Two electrons in a plane in a cavity of radius 2, antisymmetric: a lower bound from the local energy, built term by term

Electrons 1 and 2 move in the xy plane around a fixed centre. Their distances from it are a and b, and from each other u, and ∇ acts on the coordinates of both. A hard wall confines them to a ≤ 2 and b ≤ 2. E is the lowest level with orbital angular momentum 0 whose spatial wave function is antisymmetric in 1 and 2 and even under y → −y. In atomic units
  H = −∇²/2 + V, with V = 1/u.
A large variational calculation gives E ≈ 5.34628 (computed). The task is to prove a lower bound without a basis set.

Use Hylleraas's coordinates s = a + b, t = a − b and u. Let p = ab, and let c = (a² + b² − u²)/(2ab) be the cosine of the angle at the centre. So V = 1/u, and the configurations are |t| ≤ u ≤ s, with a ≤ 2 and b ≤ 2. The lowest state is unique and has no nodes beyond those that its symmetry forces, so it is χ times a function of s, t and u that is even in t, where χ = st. As ∇²χ = 0, ∇²(χf) = χΔf, where Δf = ∇²f + 2∇χ·∇f/χ. Then
  |∇s|² = 2, |∇t|² = 2, |∇u|² = 2, ∇s·∇t = 0, ∇s·∇u = s(1 − c)/u, ∇t·∇u = t(1 + c)/u, Δs = 4/s + s/p, Δt = 4/t − t/p, Δu = 6/u.

The local energy of φ = χ exp(−S) is
  W = Hφ/φ = V + ΔS/2 − |∇S|²/2.
For any state ψ of this form, integration by parts gives ⟨ψ|H − W|ψ⟩ = ∫|∇ψ − ψ∇φ/φ|²/2 ≥ 0, so E ≥ inf W (Barta's inequality). Here S must be finite inside the region. It may have cusps, but no kink across a surface, which would add a delta function to W. W is concave in the coefficients of S, so optimizing them is a convex problem with one constraint for each configuration, and only a few constraints are active. Adding a multiple of f to S changes W at the rate Δf/2 − ∇S·∇f. It can raise the best bound by at most its coefficient times the sum of these rates, weighted by the active constraints' Lagrange multipliers. Limits are for ε → 0⁺. Where W diverges, the constraint is that its leading coefficient is not negative, and the rates are those of that coefficient. The rates use the printed coefficients. Multipliers and optimized values are only computed. The multipliers add up to 1, apart from those where W diverges, and negligible ones are left out. “Proved” means that W ≥ the bound, with its denominators cleared, was verified rigorously for all configurations by Bernstein subdivision. Proved bounds are rounded down, and the gaps and their percentages come from the bounds and E as printed.

Start with S = αu + β(ln(4 − a²) + ln(4 − b²)), for which
  W = (3α + 1)/u − α² − 2β/(4 − a²) − 2βa/(s(4 − a²)) − 2βa/(t(4 − a²)) − 2βa²/(4 − a²)² − 2β/(4 − b²) − 2βb/(s(4 − b²)) + 2βb/(t(4 − b²)) − 2βb²/(4 − b²)² − (−βa/(4 − a²) − βb/(4 − b²))² − (βb/(4 − b²) − βa/(4 − a²))² − αs(1 − c)(−βa/(4 − a²) − βb/(4 − b²))/u − αt(1 + c)(βb/(4 − b²) − βa/(4 − a²))/u.
With β = −1 and α = 0.4, E ≥ 3.42 is proved, which leaves a gap of 1.9 to the computed E.
At the optimum, the active constraints are:
  (1) s = 1.7, t = 0, u = 1.7 (in line on opposite sides of the centre): multiplier 1
  (2) s = 2, t = 2 − ε, u = 2 (electron 2 at the centre, electron 1 at the wall, in line on opposite sides of the centre): ε²W → −2β² − 2β, multiplier 1

Each new term comes from a scan of simple ones, with constants sized from the variational wave function. Every candidate in turn is added, with all the coefficients roughly optimized, and one is picked by how much of the gap it closes, with a penalty for a long Δf. The other candidates shown are sampled afterwards, favouring those that gain, but leaving out any that beat it or nearly tie. Pairs of the candidates shown are tried too, though some may be skipped. A pair is kept only if it looks clearly better than those tried that include the term picked and have no tiny coefficient. The search also tries dropping a term that it added earlier, or changing any constant in it. These tries are reported only when they are adopted.

Round 1. About 110 candidates are tried for a term γf, including these:
  f = t²/(5 + s)³, Δf = 12/(5 + s)³ − 2t²/(p(5 + s)³) − 12t²/(s(5 + s)⁴) − 3st²/(p(5 + s)⁴) + 24t²/(5 + s)⁵.
  f = a² + b², Δf = 16.
  f = a³ + b³, Δf = 3(6s² + t²)/s.
  f = su², Δf = 4s(5 − c) + 4u²/s + su²/p.
  f = ln(5 + s), Δf = 4/(s(5 + s)) + s/(p(5 + s)) − 2/(5 + s)².
  f = t⁴/s³, Δf = 40t²/s³ + 12t⁴/s⁵ − 7t⁴/(s³p).
One more from the sample is left out, because its weighted sum of rates is unreliable.
With all the coefficients optimized again:
  f | rates at (1), (2) | weighted sum | best γ | bound
  t²/(5 + s)³ | 0.020, 0 | 0.02 | no gain (meaning under about 1% of what is left to gain)
  a² + b² | 4.9, 0 | 4.9 | 0.37 | 5.16
  a³ + b³ | 11, 0 | 11 | 0.11 | 4.52
  su² | 11, 0 | 11 | 0.044 | 3.92
  ln(5 + s) | 0.055, 0 | 0.055 | 4.0 | 3.66
  t⁴/s³ | 0, 0 | 0 | no gain
Keep a² + b², so that S = αu + β(ln(4 − a²) + ln(4 − b²)) + γ(a² + b²).
With γ = 0.37, β = −1 and α = −0.2, E ≥ 5.145 is proved, which leaves a gap of 0.20.
At the optimum, the active constraints are:
  (1) s = 1.65, t = 1.38, u = 1.38 (in line on the same side of the centre): multiplier 0.89
  (2) s = 2.23, t = 0.04, u = 1.23 (67° apart as seen from the centre): multiplier 0.11
  (3) s = 2, t = 2 − ε, u = 2 (electron 2 at the centre, electron 1 at the wall, in line on opposite sides of the centre): ε²W → −2β² − 2β, multiplier 0.46

Round 2. About 110 candidates are tried for a term δf, including these:
  f = u³, Δf = 30u.
  f = u/(5 + s), Δf = 6/(u(5 + s)) − 2s(1 − c)/(u(5 + s)²) − 4u/(s(5 + s)²) − su/(p(5 + s)²) + 4u/(5 + s)³.
  f = ln(2 + t²), Δf = 12/(2 + t²) − 2t²/(p(2 + t²)) − 8t²/(2 + t²)².
  f = s², Δf = 12 + 2s²/p.
  f = (s² + t²)², Δf = 80(s² + t²).
With all the coefficients optimized again:
  f | rates at (1), (2), (3) | weighted sum | best δ | bound
  u³ | 7.4, 12, 0 | 7.9 | 0.0085 | 5.209
  u/(5 + s) | −0.082, 0.16, 0 | −0.055 | no gain
  ln(2 + t²) | −3.0, 3.0, 0 | −2.3 | −0.0033 | 5.157
  s² | 9.2, −3.6, 0 | 7.8 | 0.0010 | 5.157
  (s² + t²)² | 32, 64, 0 | 36 | 0.0027 | 5.250
Keep (s² + t²)², so that S = αu + β(ln(4 − a²) + ln(4 − b²)) + γ(a² + b²) + δ(s² + t²)².
With δ = 0.0027, γ = 0.33, β = −1 and α = −0.2, E ≥ 5.247 is proved, which leaves a gap of 0.099.
At the optimum, the active constraints are:
  (1) s = 1.84, t = 1.39, u = 1.39 (in line on the same side of the centre): multiplier 0.7
  (2) s = 1.16, t = 0, u = 1.16 (in line on opposite sides of the centre): multiplier 0.3
  (3) s = 2, t = 2 − ε, u = 2 (electron 2 at the centre, electron 1 at the wall, in line on opposite sides of the centre): ε²W → −2β² − 2β, multiplier 0.22

Round 3. About 110 candidates are tried for a term ηf, including these:
  f = a⁴ + b⁴, Δf = 16(s² + t²).
  f = t²/(2 + u), Δf = 12/(2 + u) − 2t²/(p(2 + u)) − 2t²(5 + 2c)/(u(2 + u)²) + 4t²/(2 + u)³.
  f = st², Δf = 12s + 4t²/s − st²/p.
  f = u³/(5 + s)³, Δf = 30u/(5 + s)³ − 18su(1 − c)/(5 + s)⁴ − 12u³/(s(5 + s)⁴) − 3su³/(p(5 + s)⁴) + 24u³/(5 + s)⁵.
  f = u², Δf = 16.
  f = t²u², Δf = 8t²(3 + c) + 12u² − 2t²u²/p.
  f = u²/s, Δf = 4(3 + c)/s − u²/(sp).
With all the coefficients optimized again:
  f | rates at (1), (2), (3) | weighted sum | best η | bound
  a⁴ + b⁴ | −14, 10, 0 | −6.8 | −0.0029 | 5.264
  t²/(2 + u) | −2.4, 1.9, 0 | −1.1 | −0.012 | 5.256
  st² | −14, 7.0, 0 | −7.7 | −0.0029 | 5.262
  u³/(5 + s)³ | 0.016, 0.034, 0 | 0.021 | no gain
  u² | −0.017, 5.6, 0 | 1.7 | 0.028 | 5.283
  t²u² | 1.3, 8.1, 0 | 3.3 | no gain
  u²/s | 0.75, 0.69, 0 | 0.73 | no gain
Keep u², so that S = αu + β(ln(4 − a²) + ln(4 − b²)) + γ(a² + b²) + δ(s² + t²)² + ηu².
With η = 0.03, δ = 0.0022, γ = 0.33, β = −1 and α = −0.266, E ≥ 5.281 is proved, which leaves a gap of 0.065.
At the optimum, the active constraints are:
  (1) s = 1.84, t = 1.49, u = 1.84 (in line on opposite sides of the centre): multiplier 0.51
  (2) s = 1.93, t = 0, u = 0.94 (58° apart as seen from the centre): multiplier 0.3
  (3) s = 1, t = 0, u = 1 (in line on opposite sides of the centre): multiplier 0.19
  (4) s = 2, t = 2 − ε, u = 2 (electron 2 at the centre, electron 1 at the wall, in line on opposite sides of the centre): ε²W → −2β² − 2β, multiplier 0.17

Round 4. About 100 candidates are tried for a term ζf, including these:
  f = a⁴ + b⁴.
  f = t²u, Δf = 2t²(5 + 2c)/u + 12u − 2t²u/p.
  f = t²u².
  f = ln(2 + t²).
One more from the sample is left out, because its weighted sum of rates is unreliable.
With all the coefficients optimized again:
  f | rates at (1), (2), (3), (4) | weighted sum | best ζ | bound
  a⁴ + b⁴ | −26, 21, 7.6, 0 | −5.5 | −0.0033 | 5.293
  t²u | −29, 5.6, 6, 0 | −12 | −0.0039 | 5.300
  t²u² | −57, 5.3, 6, 0 | −26 | −0.0015 | 5.301
  ln(2 + t²) | −3.5, 3, 3, 0 | −0.32 | no gain
Keep t²u², so that S = αu + β(ln(4 − a²) + ln(4 − b²)) + γ(a² + b²) + δ(s² + t²)² + ηu² + ζt²u².
With ζ = −0.0015, η = 0.034, δ = 0.0025, γ = 0.331, β = −1 and α = −0.275, E ≥ 5.299 is proved, which leaves a gap of 0.047.

So far, S = −0.275u − (ln(4 − a²) + ln(4 − b²)) + 0.331(a² + b²) + 0.0025(s² + t²)² + 0.034u² − 0.0015t²u²
gives E ≥ 5.299. The gap is 2.5% of the first one. Optimized, all the terms give 5.301, and leaving out one that was added earlier would give:
  without a² + b²: 4.15
  without (s² + t²)²: 5.208
  without u²: 5.250

The search went further. Those steps are left out, as each gained little or was not proved, but they did lead to a better bound. The best one proved is E ≥ 5.312, which leaves a gap of 0.034, and comes from
  S = −0.2614u − (ln(4 − a²) + ln(4 − b²)) + 0.307(a² + b²) + 0.00354(s² + t²)² + 0.029u² − 0.0016t²u² + 0.04 ln(2 + s² + t²) − 0.0009s²t².